3-state Potts model on the hexagonal lattice of chains, with J₁, J₂, J₄ and J₅

The infinite hexagonal lattice of chains consists of the integer points (x, y, z), with metric R² = 3x² + 3xy + 3y² + 2z². Each site has one of 3 colours s, and H = Σ J δ(sᵢ, sⱼ), counting each pair once, with couplings labelled by symmetry class.

class | R² | example | pairs per site
1 | 2 | (0,0,0) to (0,0,1) | 1
2 | 3 | (0,0,0) to (1,0,0) | 3
4 | 8 | (0,0,0) to (0,0,2) | 1
5 | 9 | (0,0,0) to (1,1,0) | 3

Bound the ground-state energy per site, E₀, for (J₁, J₂, J₄, J₅) = (−20, 19, 19, 14), (3, 3, 1, 1), (10, −4, −4, 3) and (3, −3, 1, 2).

With spatial averages P = ⟨δ(sᵢ, sⱼ)⟩, the energy per site is E = J₁P₁ + 3J₂P₂ + J₄P₄ + 3J₅P₅. An inequality that holds in every state of a small cluster can be averaged over all the cluster's symmetry images. That makes it a linear constraint on these moments in any configuration, periodic or not. Below, a, b, c, … are the values on a cluster's sites, in order, and brackets give the classes of their pairs. Each step adds a constraint that the last optimum violates, and minimizes E again. The steps were picked from a wider search, with the final certificate known.

For (−20, 19, 19, 14), E = −20P₁ + 57P₂ + 19P₄ + 42P₅. Term by term, E ≥ −20 at the moments (P₁, P₂, P₄, P₅) = (1, 0, 0, 0).
On the straight row a (0,0,0), b (0,0,1), c (0,0,2) [ab, bc in class 1; ac in 4], weights 1, −1, 1 give ⟨Σ N²⟩ = 3 − 4P₁ + 2P₄ ≥ 1, or L₁ = 1 − 2P₁ + P₄ ≥ 0. Here N is the total weight of the sites of one colour, and 3 integers with a given sum have the least Σ N² when as equal as possible. It was −1 at the last optimum; now linear programming gives E ≥ −10 at (1/2, 0, 0, 0).
On the centred triangle a (1,−1,0), b (−1,0,0), c (0,0,0), d (0,1,0) [ac, bc, cd in 2; ab, ad, bd in 5], unit weights give ⟨Σ N²⟩ = 4 + 6P₂ + 6P₅ ≥ 4+1+1, or L₂ = −1 + 3P₂ + 3P₅ ≥ 0. It was −1; now E ≥ 4 at (1/2, 0, 0, 1/3).
On the rhombus a (0,0,0), b (1,0,0), c (0,1,0), d (1,1,0) [ab, ac, bc, bd, cd in 2; ad in 5], unit weights give ⟨Σ N²⟩ = 4 + 10P₂ + 2P₅ ≥ 4+1+1, or L₃ = −1 + 5P₂ + P₅ ≥ 0. It was −2/3; now E ≥ 13/2 at (1/2, 1/6, 0, 1/6).
The certificate is E − 13/2 = 10L₁ + (51/4)L₂ + (15/4)L₃ + 9P₄, in which no term is negative. From above, a search of periodic cells suggests colour 1 at (0,0,0), (1,0,1); colour 2 at (0,1,0), (0,1,1); otherwise colour 3, with periods (1,0,2), (−1,0,2), (0,2,0) (8-site cell). Per cell 4 of 8, 4 of 24, 0 of 8 and 4 of 24 pairs are alike, which matches the optimum, so E₀ = 13/2.
Relative to the ordering energy (a uniformly random configuration’s energy minus this one’s), 98/3 − 13/2 = 157/6, the gap went 101%, 63%, 9.6%, 0, and dropping one constraint reopens it to 38% (L₁), 19% (L₂) or 9.6% (L₃). For general couplings the multipliers are −J₁/2 on L₁, (5J₅ − J₂)/4 on L₂, (3J₂ − 3J₅)/4 on L₃ and (J₁ + 2J₄)/2 on P₄. Varying J₄ alone, the proof holds for J₄ ≥ 10. Below 10 the structure is beaten by colour 1 at (0,0,0); colour 2 at (1,0,0); otherwise colour 3, with periods (0,0,1), (2,0,0), (0,2,0) (4-site cell), with moments (1, 1/6, 1, 1/6).

For (3, 3, 1, 1), E = 3P₁ + 9P₂ + P₄ + 3P₅. With L₁ to L₃, E ≥ 2 at (0, 1/6, 0, 1/6).
The certificate is E − 2 = (1/2)L₂ + (3/2)L₃ + 3P₁ + P₄. Take colour 1 at (0,0,0), (0,1,0), (1,0,1), (1,1,2); colour 2 at (1,0,0), (0,1,1), (1,1,1), (0,0,2); otherwise colour 3, with periods (2,0,0), (0,2,0), (0,0,3) (12-site cell). Per cell 0 of 12, 6 of 36, 0 of 12 and 6 of 36 pairs are alike, which matches the optimum, so E₀ = 2.
Relative to the ordering energy, 16/3 − 2 = 10/3, dropping one constraint reopens the gap to 6.0% (L₂) or 30% (L₃). As P₂ = 1/6 − (1/12)L₂ + (1/4)L₃, any configuration within ε of E₀ has 1/6 − (1/6)ε ≤ P₂ ≤ 1/6 + (1/6)ε.

For (10, −4, −4, 3), E = 10P₁ − 12P₂ − 4P₄ + 9P₅. With L₁ to L₃, E ≥ −16 at (0, 1, 1, 0).
On (0,0,0), (1,0,0), (1,1,0) [ab, bc in 2; ac in 5], weights 1, −1, 1 give ⟨Σ N²⟩ = 3 − 4P₂ + 2P₅ ≥ 1, or L₄ = 1 − 2P₂ + P₅ ≥ 0. It was −1; now E ≥ −10 at (0, 1/2, 1, 0).
On the sites of L₂, weights 1, 1, −1, 1 give ⟨Σ N²⟩ = 4 − 6P₂ + 6P₅ ≥ 1+1, or L₅ = 1 − 3P₂ + 3P₅ ≥ 0. It was −1/2; now E ≥ −9 at (0, 2/3, 1, 1/3).
The certificate is E + 9 = 3L₄ + 2L₅ + 10P₁ + 4(1 − P₄). Take colour 1 where y + 2z ≡ 0, 1 mod 4; otherwise colour 2 (4-site cell). Per cell 0 of 4, 8 of 12, 4 of 4 and 4 of 12 pairs are alike, which matches the optimum, so E₀ = −9.
Relative to the ordering energy, 1 + 9 = 10, the gap went 70%, 10%, 0, and dropping one constraint reopens it to 10% (L₄) or 10% (L₅). The simpler choice of colour 1 where z ≡ 0 mod 2; otherwise colour 2 (2-site cell) has moments (0, 1, 1, 1), so the certificate's nonzero term is L₅ = 1, and it lies 2·1 = 2 above the lower bound.

For (3, −3, 1, 2), E = 3P₁ − 9P₂ + P₄ + 6P₅. With L₁ to L₅, E ≥ −4 at (0, 2/3, 0, 1/3).
The certificate is E + 4 = 3L₄ + L₅ + 3P₁ + P₄. Take colour 1 where y − 2z ≡ 0, 1 mod 6; colour 2 for 4, 5; otherwise colour 3 (6-site cell). Per cell 0 of 6, 12 of 18, 0 of 6 and 6 of 18 pairs are alike, which matches the optimum, so E₀ = −4.
Relative to the ordering energy, 1/3 + 4 = 13/3, dropping one constraint reopens the gap to 23% (L₄) or 12% (L₅). For general couplings the multipliers are −3J₂ − 3J₅ on L₄, J₂ + 2J₅ on L₅, J₁ on P₁ and J₄ on P₄. Varying J₂ alone, the proof holds for −4 ≤ J₂ ≤ −2. Below −4 the structure is beaten by colour 1 where z ≡ 0 mod 3; colour 2 for 2; otherwise colour 3 (3-site cell), with moments (0, 1, 0, 1). Above −2 it is beaten by colour 1 where y − z ≡ 0 mod 3; colour 2 for 1; otherwise colour 3 (3-site cell), with moments (0, 1/3, 0, 0).

The searches whose results were kept took 0.5 s.